The 5pσ level of OH⁸⁺ at R = 1.2 bohr

An electron in ℝ³ has H = −½Δ − 8/r_A − 1/r_B in atomic units, with A and B fixed 1.2 apart. In ξ = (r_A+r_B)/1.2 and η = (r_B−r_A)/1.2, 5pσ has axial angular momentum m = 0, 3 nodes in ξ and one node in η. We enclose the 5pσ eigenvalue E.

Bounds are rounded outwards (lower ones down, upper ones up). Gaps and percentages come from the printed numbers, unless stated otherwise.

At R = 0 the level is the 5p state of charge 9, at −81/50. 4sσ and 5pσ never cross, so at large R they end at −2 (n = 4 on A) and −32/25 (n = 5 on A), 5pσ with parabolic numbers n₁ = 3, n₂ = 1.

With E = −(25/18)p², 2r_Ar_B(H−E) splits into
X = −∂(ξ²−1)∂ + p²(ξ²−1) − 10.8ξ on ξ > 1 and Y = −∂(1−η²)∂ + p²(1−η²) − 8.4η on |η| < 1.
Let α be X's fourth eigenvalue, and β Y's second. Both grow with p, and they cancel at the p of 5pσ. So any p and λ with α ≥ λ ≥ −β prove E ≥ −(25/18)p², and the reverse inequalities prove the reverse.

For a lower bound take p = 1.09 and λ = −2.5, and put ν = 10.8/2p = 540/109 and x = 2.18(ξ−1). Expand in Laguerre functions, f = e^(−x/2) Σ cₖLₖ(x). X is the diagonal 4.36(k+1/2) − ν(ν−1) − 10.8, plus D†D with D = x d/dx + x/2 − 431/109. D†D is a sum of squares that link neighbouring k. Dropping the squares that reach k ≥ 6 can only lower X + 2.5. It leaves a diagonal tail ≥ 0.450 and this form, exact in the proof and rounded here:
−25.71c₀² − 21.35c₁² − 16.99c₂² − 12.63c₃² − 8.269c₄² − 3.909c₅² + (3.954c₀ + c₁)² + (2.954c₁ + 2c₂)² + (1.954c₂ + 3c₃)² + (0.9541c₃ + 4c₄)² + (−0.04587c₄ + 5c₅)².
Gaussian elimination, here and below on the exact form, gives the pivots −10.1 (c₀), −10.1 (c₁), −5.70 (c₂), 3.31 (c₃), 3.33 (c₄), 21.1 (c₅). Each negative one counts an eigenvalue under λ, and with 3 negative pivots, α ≥ −2.5.

On series Σ (2l+1)uₗPₗ(η) of Legendre polynomials, Y − 2.5 has the form Σ [(2l+1)(l²+l−10.9)uₗ² + 8.4(l+1)(uₗ−uₗ₊₁)² + 1.1881(l+1)(l+2)(uₗ−uₗ₊₂)²/(2l+3)]. Dropping the squares that reach l ≥ 5 leaves a tail ≥ 19.1 and this symmetric 5×5 band matrix:
l | diagonal | to l+1 | to l+2 | pivot
0 | −1.708 | −8.4 | −0.7921 | −1.71
1 | −0.07428 | −16.8 | −1.426 | 41.2
2 | 20.33 | −25.2 | −2.037 | 16.7
3 | 67.93 | −33.6 | – | 28.4
4 | 117.5 | – | – | 69.8
With one negative pivot, β ≥ 2.5 and E ≥ −(25/18)(1.09)² ≥ −1.66.

For an upper bound keep every square, but set the coefficients with k ≥ 6 or l ≥ 5 to zero, which can only raise α and β. At p = 1.055, λ = −3 and ν = 1080/211, X + 3 gives
−26.77c₀² − 22.55c₁² − 18.33c₂² − 14.11c₃² − 9.890c₄² − 5.670c₅² + (4.118c₀ + c₁)² + (3.118c₁ + 2c₂)² + (2.118c₂ + 3c₃)² + (1.118c₃ + 4c₄)² + (0.1185c₄ + 5c₅)² + (−0.8815c₅)²,
with pivots −9.81 (c₀), −10.1 (c₁), −5.99 (c₂), 2.88 (c₃), −0.816 (c₄), 20.5 (c₅), so α < −3. Y − 3 gives Σ [(2l+1)(l²+l−11.4)uₗ² + 8.4(l+1)(uₗ−uₗ₊₁)² + 1.113025(l+1)(l+2)(uₗ−uₗ₊₂)²/(2l+3)]:
l | diagonal | to l+1 | to l+2 | pivot
0 | −2.258 | −8.4 | −0.7420 | −2.26
1 | −1.664 | −16.8 | −1.336 | 29.6
2 | 17.65 | −25.2 | −1.908 | 11.2
3 | 66.81 | −33.6 | – | 7.33
4 | 157.9 | – | – | −39.3
With 2 negative pivots, β < 3 and E < −1.54.

Keeping N Laguerre and L Legendre terms, and tuning p, gives these bounds on E. The spreads are the distances between the two bounds on α, and on β, at the true p.
N | L | α spread | β spread | lower | upper | gap/(−E) | time
0 | 0 | – | – | −4.08 | none | – | 5 ms
5 | 3 | 5 | 3 | −1.92 | −1.47 | 29% | 7 ms
6 | 5 | 1 | 0.1 | −1.613 | −1.558 | 3.5% | 7 ms
8 | 5 | 1×10⁻⁶ | 0.1 | −1.5673 | −1.5583 | 0.58% | 7 ms
8 | 7 | 1×10⁻⁶ | 0.0002 | −1.559146 | −1.559132 | 0.00090% | 9 ms
8 | 9 | 1×10⁻⁶ | 4×10⁻⁸ | −1.559133059 | −1.559132969 | 5.8×10⁻⁶% | 8 ms
The first row, with no squares, solves 14p + 5.4/p − 29.16/p² = 17.2. With long cuts but one whole group of squares omitted, the bound is −2.58 without D†D (65% too low), −2.49 without 8.4(1−η) (60% too low) and −1.630 without p²(1−η²) (4.5% too low).

Uncertified, the eigenfunctions of X and Y for 5pσ have ⟨ξ⟩ = 3.183, ⟨ξ²⟩ = 17.05, ⟨η⟩ = 0.246 and ⟨η²⟩ = 0.287. So ⟨1/r_A⟩ = (5/3)(3.183 + 0.246)/(17.05 − 0.287) = 0.341, ⟨1/r_B⟩ = (5/3)(3.183 − 0.246)/(17.05 − 0.287) = 0.292. Their unrounded values give ⟨−½Δ⟩ = 1.46 and, by the virial theorem, dE/dR = 0.083.

Changing B's charge at R = 1.2, cuts that reach a gap of 0.01% before rounding give:
Z_B | p | N | L | E
0 | 0.96 | 7 | 7 | [−1.2801, −1.2799]
0.25 | 0.98 | 7 | 7 | [−1.3475, −1.3474]
0.5 | 1.0 | 7 | 7 | [−1.4165, −1.4163]
0.75 | 1.0 | 7 | 7 | [−1.4870, −1.4869]
1 | 1.1 | 7 | 7 | [−1.5592, −1.5591]
1.25 | 1.1 | 7 | 7 | [−1.6330, −1.6329]
1.5 | 1.1 | 7 | 7 | [−1.7086, −1.7085]